Quantum bond vibrations in an acyclic C₁₃H₁₅⁻ skeleton

In a Su–Schrieffer–Heeger model without Coulomb terms, 14 π electrons in all, each of spin ½, move on 13 carbon atoms, bonded along 1–2–3–4–5–6–7–8–9–10–11, 2–13, 9–12. The one-electron matrix h has −t on each of the 12 bonds, and each t is the coordinate of its own untruncated oscillator, with the potential (t − 1)²/κ and the quantum ω. In units of an unstrained bond's hopping, κ = 1 and ω = 0.05. Enclose the ground energy E, counted from the free oscillators' zero-point energy.

Bounds are rounded outwards (lower ones down, upper ones up), and both terms of a bond's energy are rounded so as to lower it. The tables' gaps come from the printed numbers.

At t = 1, det(x + h) = x(x¹² − 12x¹⁰ + 53x⁸ − 105x⁶ + 91x⁴ − 29x² + 2). The occupied Hückel levels are −2.025, −1.913, −1.576, −1.084, −0.698, −0.306, 0, which before rounding give −15.205. A Lewis structure that doubles 2–13, 3–4, 5–6, 7–8, 9–12, 10–11, at t = 2, gives E ≤ −6·3 = −18.

At any geometry the electrons' energy is at least −tr|X| + μ, with X = h − μ, and tr|X| ≤ tr(A + XA⁻¹X)/2 for every matrix A > 0. That is quadratic in the t's, so H lies above a set of softened harmonic oscillators. For μ = 0 and a diagonal A, each atom adds −A/2. A bond gains −ct², with c the mean of 1/A on its two atoms, and its ground energy is −c/(1 − κc) + (ω/2)(√(1 − κc) − 1).
A = 2.4, as in McClelland's bound, gives E ≥ −13·1.2 − 12(0.7143 + 0.006) = −24.2436. Better, take A = 1.8 on the four atoms with one bond, 2.4 on the seven atoms with two bonds and 3 on the two atoms with three bonds:
one bond of type 1–2: c = 35/72, 1 − κc = 37/72, energy −0.946 − 0.0071
three bonds of type 1–3: c = 4/9, 1 − κc = 5/9, energy −0.8 − 0.0064
five bonds of type 2–2: c = 5/12, 1 − κc = 7/12, energy −0.7143 − 0.006
three bonds of type 2–3: c = 3/8, 1 − κc = 5/8, energy −0.6 − 0.0053
So E ≥ −(4·1.8 + 7·2.4 + 2·3)/2 − 1·0.9531 − 3·0.8064 − 5·0.7203 − 3·0.6053 = −23.7897.

From above, relaxing the bonds to t = 1 + κp, with p the bond order, moves the levels to −3.23, −3.02, −2.56, −1.92, −1.41, −0.84, 0, at an elastic cost of 5.463. From the unrounded levels, that determinant gives E ≤ −20.502, and mixing in states with one phonon and one electron–hole pair gives E ≤ −20.524 (20 ms). The unrounded levels' HOMO–LUMO gap goes from 0.306 to 0.836. The tables give upper minus lower bound relative to the upper bound's gain over Hückel, here 5.319. The choice A = |X|, with μ at the Fermi level, makes the inequality exact at one geometry. At the relaxed one its diagonal is 1.33, 2.65, 2.06, 2.19, 2.12, 2.13, 2.17, 2.08, 2.53, 2.25, 1.86, 1.67, 1.33. The first two rows are worked above, and the last bound is a separate certificate with a full matrix A.
A | E ≥ | gap
a number | −24.2436 | 70%
by number of bonds | −23.7897 | 61%
|X| with every t ≈ 1.63 | no bound: the oscillators are unstable | undefined
|X| at the relaxed geometry | no bound: the oscillators are unstable | undefined
optimized (0.2 s) | −20.679 | 2.9%

The optimized A leaves frequencies of 0.07, 0.14, 0.29, 0.37, 0.50, 0.54, 0.59, 0.68, 0.72, 0.75, 0.78, 0.79 times ω. Against the determinant it loses 0.177, 18% of that in the potential's minimum and 82% in zero-point energy, while the phonon admixture gains 0.022. Uncertified:
bonds | Hückel p | relaxed t | mean t in the lower bound
1–2, 2–13 | 0.64 | 1.67 | 1.66
2–3 | 0.42 | 1.31 | 1.33
3–4 | 0.78 | 1.88 | 1.84
4–5 | 0.53 | 1.39 | 1.43
5–6 | 0.74 | 1.86 | 1.79
6–7 | 0.53 | 1.39 | 1.44
7–8 | 0.76 | 1.87 | 1.81
8–9 | 0.45 | 1.34 | 1.37
9–10 | 0.40 | 1.30 | 1.31
9–12 | 0.79 | 1.89 | 1.86
10–11 | 0.91 | 1.95 | 1.94

one change | range of relaxed t | E ≥, relaxed A | E ≥, optimized A | E ≤ | gap
ω = 0.03 | as above | unstable | −20.620 | −20.516 | 2.0%
ω = 0.3 | as above | unstable | −21.318 | −20.623 | 13%
ω = 0.5 | as above | unstable | −21.771 | −20.691 | 20%
ω = 1 | as above | unstable | −22.799 | −20.829 | 35%
κ = 0.1 | 1.04 to 1.09 | −15.741 | −15.741 | −15.722 | 3.7%
κ = 0.2 | 1.08 to 1.18 | −16.279 | −16.278 | −16.243 | 3.4%
κ = 0.3 | 1.11 to 1.28 | −16.819 | −16.817 | −16.767 | 3.2%
κ = 1.2 | 1.35 to 2.15 | unstable | −21.816 | −21.625 | 3.0%
κ = 1.5 | 1.40 to 2.44 | unstable | −23.550 | −23.294 | 3.2%